Three protons and four neutrons in the 0d5/2 shell with a Gaussian force: bounds on the lowest I = 13/2, T = 1/2 level

Three protons and four neutrons occupy one j = 5/2 orbit, a finite basis of 12 states, as in the simplest model of ²³Na on a ¹⁶O core. In MeV,
H = −2 n₀ − 1.17 n₁ − 0.72 n₂ − 0.97 n₃ − 0.38 n₄ − 1.9 n₅,
where n_J counts the pairs of angular momentum J = 0, …, 5 (isospin 1 for even J, 0 for odd). The pair energies come, scaled and rounded, from an attraction ∝ exp(−r²/μ²) that acts only in even partial waves, with μ = 1 in units of the oscillator length. Bound E, the lowest of the two levels with total spin I = 13/2 and isospin T = 1/2.

Bounds are rounded outwards (lower ones down, upper ones up), and the certificate's collected terms down. Gaps and percentages come from the printed numbers.

⟨H⟩ depends only on the mean n_J ≥ 0, so minimizing it under any conditions that every state obeys bounds E from below. There are 7·6/2 = 21 pairs, so E ≥ 21·(−2) = −42. Written as a sum over pairs, T² fixes Y = n₀ + n₂ + n₄ at T(T + 1)/2 + 3·7·5/8 = 27/2. Likewise I² fixes X = 2 n₁ + 6 n₂ + 12 n₃ + 20 n₄ + 30 n₅ at I(I + 1) + 7·5·j(j + 1) = 195/4 + 1225/4 = 355. These sum rules give −30.72, at n₀ = 7, n₄ = 13/2 and n₅ = 15/2.

The square of the rank-k multipole operator (k = 2, …, 5) can't be negative. Recoupled into pairs, it is G_k = 7 + 2 Σ R_k(J) n_J ≥ 0, with R_k(J) = −6(−1)^J{5/2 5/2 J; 5/2 5/2 k} (a 6j symbol). The isovector one (k ≥ 1) is G′_k = 21 + 2 (Σ_(J even) − 3 Σ_(J odd)) R_k(J) n_J ≥ 0. The five holes form pairs too. In a channel of w = 2J + 1 (singlet) or 3(2J + 1) (triplet) states, reordering the operators counts h_J = n_J + w(1 − 2·7/12) ≥ 0 of them, so n₀ ≥ 1/2, n₁ ≥ 1/2, n₂ ≥ 5/2, n₃ ≥ 7/6, n₄ ≥ 9/2 and n₅ ≥ 11/6. The SO(5) quasi-spin Casimir gives n₀ = [(7 − v)(11 − v)/4 + t(t + 1) − 3/4]/6 at seniority v and reduced isospin t. State counting allows (v, t) = (3, 1/2) and (5, 1/2), with n₀ = 4/3 and 1/2, so n₀ ≤ 4/3.

Of these 16 inequalities the minimum violates eight. Each step imposes the violated one that raises the bound most. Only the closest runners-up are named, and bounds come from the unrounded minima.
1. Imposing n₀ ≤ 4/3 gives E ≥ −24.30, at n₀ = 4/3, n₂ = 170/21, n₄ = 57/14 and n₅ = 15/2. In its place, G′₁ (which was −23) would give −25.27, G₅ (which was −7.3) would give −25.48 and G₃ (which was −11) would give −27.20.
2. G′₁ = 21 − (70 n₀ − 186 n₁ + 46 n₂ − 66 n₃ − 10 n₄ + 150 n₅)/35 is −163/7 there. Imposing G′₁ ≥ 0 gives E ≥ −21.73, at n₀ = 4/3, n₁ ≈ 1.82, n₂ ≈ 4.46, n₄ ≈ 7.71 and n₅ ≈ 5.68. In its place, n₃ ≥ 7/6 would give −22.70, G₅ (which was −1.6) would give −23.47 and n₁ ≥ 1/2 would give −23.59.
3. Imposing n₃ ≥ 7/6 gives E ≥ −21.19, at n₀ = 4/3, n₁ ≈ 1.069, n₂ ≈ 4.457, n₃ = 7/6, n₄ ≈ 7.710 and n₅ ≈ 5.264. In its place, G′₂ (which was −2.5) would give −21.53.
Now all 16 hold. For a certificate, subtract the conditions with rounded multipliers, collect terms, and give all 21 pairs the lowest coefficient:
H ≥ H − 1.1343 (4/3 − n₀) − 0.11016 G′₁ − 0.46071 h₃ − 1.1334 (Y − 27/2) − 0.011696 (X − 355)
≥ 16.1647 − 1.7788 n₀ − 1.7789 n₁ − 1.7788 n₂ − 1.7788 n₃ − 1.7788 n₄ − 1.7788 n₅
≥ 16.1647 − 21·1.7789 ≥ −21.20. The unrounded certificate, which isn't printed, proves the stronger −21.19.
Leaving out one group at a time, the linear program falls to −22.00 without the G′_k, to −21.99 without seniority and to −21.53 without the hole pairs, and can spare the even-rank G_k or the odd-rank G_k.

Trial states in this sector bound E from above. One of greatest G₂, with n_J ≈ 1.18, 0.92, 4.08, 1.86, 8.23, 4.72, gives E ≤ −20.28. The best I = 13/2, T = 1/2 vector in 5 determinants (10 ms), with n_J ≈ 1.28, 0.88, 3.92, 1.94, 8.31, 4.68, gives E ≤ −20.32. The best vector's excess of 0.88 MeV over −21.20 comes from the certificate's terms (multiplier times value in the unrounded state), led by 0.11016·3.98 for G′₁ (50%), 0.46071·0.775 for h₃ (41%) and 1.1343·0.0580 for (4/3 − n₀) (7%). The other 2% is rounding and smaller terms.

For O of the form a†a†a† (T1) or a†a†a (T2), the three-body terms of O†O + OO† ≥ 0 cancel, which leaves 25 matrix conditions on the n_J, of size ≤ 6. Step 3 violates seven, above all T2 at rank 3/2 and isospin 3/2. That one implies 13 n₀ + 83 n₁ + 4 n₂ + 118 n₃ + 43 n₄ − 135 n₅ ≥ 0, where step 3 has −118, and this cut alone gives −20.71. With all 25, a minimum (uncertified) has n_J ≈ 1.33, 1.00, 3.99, 1.64, 8.18, 4.86.
conditions | E ≥ | gap | time
sum rules | −30.72 | 981% | <1 ms
linear program | −21.19 | 82% | 1 ms
+ T1 | −21.08 | 72% | 20 ms
+ T2 | −20.64 | 30% | 50 ms
Gaps to the upper bound are shares of the 1.06 MeV of binding below −19.26, the mean energy of all T = 1/2 states. So −20.64 ≤ E ≤ −20.32 MeV, with the lower bound from the T2 row, whose own certificate isn't printed.

Adding ⟨H⟩ ≤ −20.32 and extremizing each n_J encloses its mean in the true lowest state.
J | linear program | + T1, T2
0 | 0.56 to 1.34 | 1.07 to 1.34
1 | 0.50 to 1.67 | 0.58 to 1.12
2 | 3.26 to 5.56 | 3.70 to 4.39
3 | 1.16 to 2.39 | 1.56 to 2.31
4 | 7.38 to 8.91 | 8.01 to 8.47
5 | 4.61 to 5.27 | 4.61 to 4.86